The best shape of cluster for the Hubbard model on the stub chain at n = 1

Spin-½ electrons move on an infinite one-dimensional lattice with sites A, B and C in each cell. Each cell's bonds, with the far end's cell offset in brackets, are of two types:
  α (backbone): A–B, B–A(1)
  β (stubs): A–C
Coordination numbers are 3 for A, 2 for B, and 1 for C.

  H = −Σ_bonds t T_ij + Σ_sites (U/2) q_i²,

with T_ij = Σ_σ (c†_iσ c_jσ + h.c.) and q_i = n_i − 1. Here t = 1 and U = 1. There is n = 1 electron per site, and e is the ground-state energy per site.

Which of these clusters of five sites gives the highest lower bound on e? Sites are named by position, so B1 is site B of cell 1.
  (a) A0 B0 C0 A1 B1
  (b) A0 B0 A1 B1 C1
  (c) A0 B0 C0 A1 C1

Bounds are rounded outwards (lower ones down, upper ones up). Gaps come from the printed numbers.

Averaging a ground state over the lattice's symmetries keeps its energy and gives equivalent terms equal means. So if a cluster operator h has the same total coefficient, for each type of term, as one cell of H, then 3e = ⟨h⟩, which is at least the lowest level λ of h over all sectors of particle number and Sᶻ. Particle–hole symmetry makes a chemical potential unnecessary. A cluster's means refer to the lowest state of h, or to a mixture if there are several. A cell has two α bonds and one β bond, so with the sites numbered as listed, equal weights are:
cluster | bonds | shape | weight of a bond (α, β) | of a site (A, B, C)
(a) | α 12 24 45, β 13 | path | 2/3, 1 | 1/2, 1/2, 1
(b) | α 12 23 34, β 35 | tree | 2/3, 1 | 1/2, 1/2, 1
(c) | α 12 24, β 13 45 | path | 1, 1/2 | 1/2, 1, 1/2

Upper bounds come from trial states. Uncorrelated sites, filled at random so as to minimize just the on-site terms, have energy 0. A Hartree–Fock state (local spins up to 0.31, a net spin of 0.17 per site) gives e ≤ −0.9150. Matrix-product states of bond dimension 16 and 40 give e ≤ −0.9253 and −0.9256, the last with Sᶻ = 1/2 per cell. A gap is the distance from a lower bound to −0.9256, relative to the energy 0.9256 gained over the uncorrelated sites.

N lists the particle numbers in one optimal mixture, with uncertified probabilities.
cluster | equal weights | optimized weights | gap | N | seconds
(a) | −1.1856 | −1.1328 | 22% | 4 (0.083), 5 (0.834), 6 (0.083) | <0.1
(b) | −1.1190 | −0.9726 | 5.1% | 4 (0.10), 5 (0.80), 6 (0.10) | 0.1
(c) | −1.1188 | −1.1188 | 21% | 5 | <0.1

Cluster (b) is best after optimization, while with equal weights (c) is best. Reweighting helps (b) most, by 0.1464.

The weights of (a) round to
  h = −1.15 T_12 − 0.58 T_24 − 0.27 T_45 − T_13 + 0.36 q_1² + 0.14 q_4² + 0.56 q_2² − 0.06 q_5² + 0.5 q_3².
With 0, 1, 2, … electrons the lowest levels are about 1.50, −0.53, −2.31, −2.92, −3.397, −3.398, −3.397, −2.92, −2.31, −0.53, 1.50. The proved minimum gives e ≥ −3.3984/3 = −1.1328.

For (b), h is the sum over rows of the coefficient times the average of the operators.
operators | equal share | mean at equal shares (uncertified) | optimized coefficient, rounded
T_ij on α bonds, total −2:
  T_12 | 1/3 | 1.85 | −0.09
  T_23 | 1/3 | 0.67 | −1.01
  T_34 | 1/3 | 1.03 | −0.9
q_i² on A, total 0.5:
  q_1² | 1/2 | 0.41 | −0.06
  q_3² | 1/2 | 0.45 | 0.56
q_i² on B, total 0.5:
  q_2² | 1/2 | 0.43 | 0.4
  q_4² | 1/2 | 0.21 | 0.1
The terms that leave no choice add −T_35 + 0.5 q_5².
The levels are about 1.50, −0.65, −2.47, −2.79, −2.917, −2.918, −2.917, −2.79, −2.47, −0.65, 1.50. The proved minimum gives e ≥ −2.9180/3 ≥ −0.9727. A separate certificate, not shown, has less rounded coefficients, and its own minimum over all particle numbers gives −0.9726. Equal weights let ⟨T_12⟩ exceed ⟨T_23⟩ by 1.18, and the optimum brings both to about 1.16.

The gap 0.0470 of (b) splits among the terms of H by the difference of their uncertified means:
term | coefficient per site | mean in the bound | in the best trial state | part of the gap
T_ij on α bonds | −2/3 | 1.1638 | 1.0299 | 0.0893
T_ij on β bonds | −1/3 | 1.0981 | 1.2491 | −0.0503
q_i² on A | 1/6 | 0.4471 | 0.4446 | −0.0004
q_i² on B | 1/6 | 0.3404 | 0.3453 | 0.0008
q_i² on C | 1/6 | 0.2286 | 0.2740 | 0.0076

Two shapes can share H, each adding its own λ. Pairing (b) with (a) or (c) gains nothing at this precision.

Result: −0.9726 ≤ e ≤ −0.9256, a gap of 5.1%. The lower bound comes from the separate certificate for cluster (b). The best mean-field energy found, −0.9150, is too high by 0.0106 to 0.0576.

With U set to zero, the optimized bounds become (a) −1.3574, (b) −1.1548 and (c) −1.3334, so the lead is unchanged.